The lowest band of a two-dimensional electron in a reversing magnetic field

H = −∂²/∂x² + (−i∂/∂y − A(x))² + V(x) acts in the continuum plane. The field B = A′ is 1 for x < 0, −0.5 for 0 < x < 2, −1 for 2 < x < 2.5 and 1 for x > 2.5, and A(0) = 0. V is 0.5 for 0 < x < 2, and otherwise 0. Enclose E, the bottom of the spectrum.

Bounds are rounded outwards (lower ones down, upper ones up), and the least values of G and the parabolas' minima are rounded down. Gaps come from the printed numbers.

Here A = x, −½x, −x + 1 and x − 4 in turn. For ψ = e^(iky)f(x), the potential for f is (A − k)² + V, with lowest level E(k). The commutator of the two velocities gives H ≥ B + V ≥ −1. Keeping some kinetic energy, H ≥ −0.7975∂²/∂x² + 0.45B + V, a potential with steps 0.45, 0.275, −0.45 and 0.45 whose spectrum starts above 0.331.

From above, take f = 55 + 12x − 4x² on −2.5 < x < 5.5, and 0 elsewhere.
x | ∫f² | ∫f′² | ∫Af² | ∫A²f²
−2.5 to 0 | 18875/6 | 3880/3 | −53125/24 | 400625/168
0 to 2 | 114286/15 | 224/3 | −59567/15 | 281422/105
2 to 2.5 | 57053/30 | 56/3 | −284341/120 | 2513113/840
2.5 to 5.5 | 24048/5 | 1344 | −3024 | 131868/35
The best k is ⟨A⟩ ≈ −0.6625, with energy 0.1563 + 0.6766 − 0.4389 + 0.2180 (the last from V), so E ≤ 0.612.

At k = −0.7, for any continuous F, expanding ∫(f′ + Ff)² ≥ 0 bounds E(k) by the least of G = F′ − F² + (A + 0.7)² + V.
x | F | G | least
below −1 | 0.2 + 0.8x | 1.25 + 1.08x + 0.36x² | 0.440
−1 to −0.5 | 0.08 + 0.68x | 1.1636 + 1.2912x + 0.5376x² | 0.410
−0.5 to 0 | −0.04 + 0.44x | 0.9284 + 1.4352x + 0.8064x² | 0.412
0 to 0.5 | −0.04 − 0.24x | 0.7484 − 0.7192x + 0.1924x² | 0.436
0.5 to 1 | −0.12 − 0.08x | 0.8956 − 0.7192x + 0.2436x² | 0.420
1 to 1.5 | −0.16 − 0.04x | 0.9244 − 0.7128x + 0.2484x² | 0.413
1.5 to 2 | −0.16 − 0.04x | 0.9244 − 0.7128x + 0.2484x² | 0.414
2 to 2.5 | −1.04 + 0.4x | 2.2084 − 2.568x + 0.84x² | 0.432
2.5 to 3 | −0.94 + 0.36x | 10.3664 − 5.9232x + 0.8704x² | 0.430
3 to 3.5 | −1.54 + 0.56x | 9.0784 − 4.8752x + 0.6864x² | 0.423
3.5 to 4 | −1.54 + 0.56x | 9.0784 − 4.8752x + 0.6864x² | 0.421
above 4 | −3.3 + x | 1 | 1.000
So E(−0.7) ≥ 0.410, against an uncertified estimate of 0.571.

Outside −4 ≤ k ≤ 2.5, |A − k| ≥ 2.5 for 0 ≤ x ≤ 2.5. Any zero of A − k then has 2.5 magnetic lengths of uniform field on each side. Cut out with Neumann ends, that oscillator starts above 0.98|B|, and the potential is higher everywhere else, so E(k) ≥ 0.98. In between, E(k) − k² is a minimum of functions linear in k, so it's concave and lies above its chords. Fine step potentials bound E(k) at each node:
k | E(k) ≥ | parabola below E back to the last node (rounded) | its minimum
−4 | 0.999 | – | –
−3.2 | 0.999 | k² + 7.2000k + 13.7990 | 0.839 at −3.60
−2.4 | 0.999 | k² + 5.6000k + 8.6790 | 0.839 at −2.80
−1.6 | 0.966 | k² + 3.95875k + 4.74000 | 0.822 at −1.98
−1 | 0.613 | k² + 2.0117k + 1.6247 | 0.612 at −1.01
−0.78 | 0.570 | k² + 1.5845k + 1.1975 | 0.569 at −0.79
−0.7 | 0.570 | k² + 1.4800k + 1.1160 | 0.568 at −0.740
−0.6 | 0.581 | k² + 1.4100k + 1.0670 | 0.570 at −0.7
−0.3 | 0.685 | k² + 1.2467k + 0.9690 | 0.581 at −0.6
0 | 0.874 | k² + 0.9300k + 0.8740 | 0.685 at −0.3
0.7 | 0.997 | k² − 0.5243k + 0.8740 | 0.805 at 0.26
1.6 | 0.999 | k² − 2.2978k + 2.1154 | 0.795 at 1.15
2.5 | 0.999 | k² − 4.1000k + 4.9990 | 0.796 at 2.05
The weakest stretch, −0.78 to −0.7, gives E ≥ 0.568.

Finite elements at k = −0.739 give E ≤ 0.569669. Adding nodes where the bound is weakest, with each E(k) bounded to five places:
nodes | weakest k | lower | gap/max abs(B) | seconds
2 | −0.75 | −10 | 11 | 0.9
4 | −2.44 | −1.5 | 2.1 | 1
7 | −1.56 | 0.29 | 0.28 | 2
11 | 0.04 | 0.5673 | 0.0024 | 4
15 | −0.75 | 0.569576 | 9.3e-5 | 5
With 15 nodes, the parabolas stay above the unrounded upper bound outside [−0.78, −0.73], so any minimizing k lies there.

At k = −0.739, ⟨x⟩ ≈ 1.64, ⟨(A − k)²⟩ ≈ 0.223 and E″ ≈ 1.2, and the regions hold 0.17032, 0.37463, 0.12855 and 0.32650 of the state (uncertified). The band dips at least 0.430 below the bulk Landau level 1.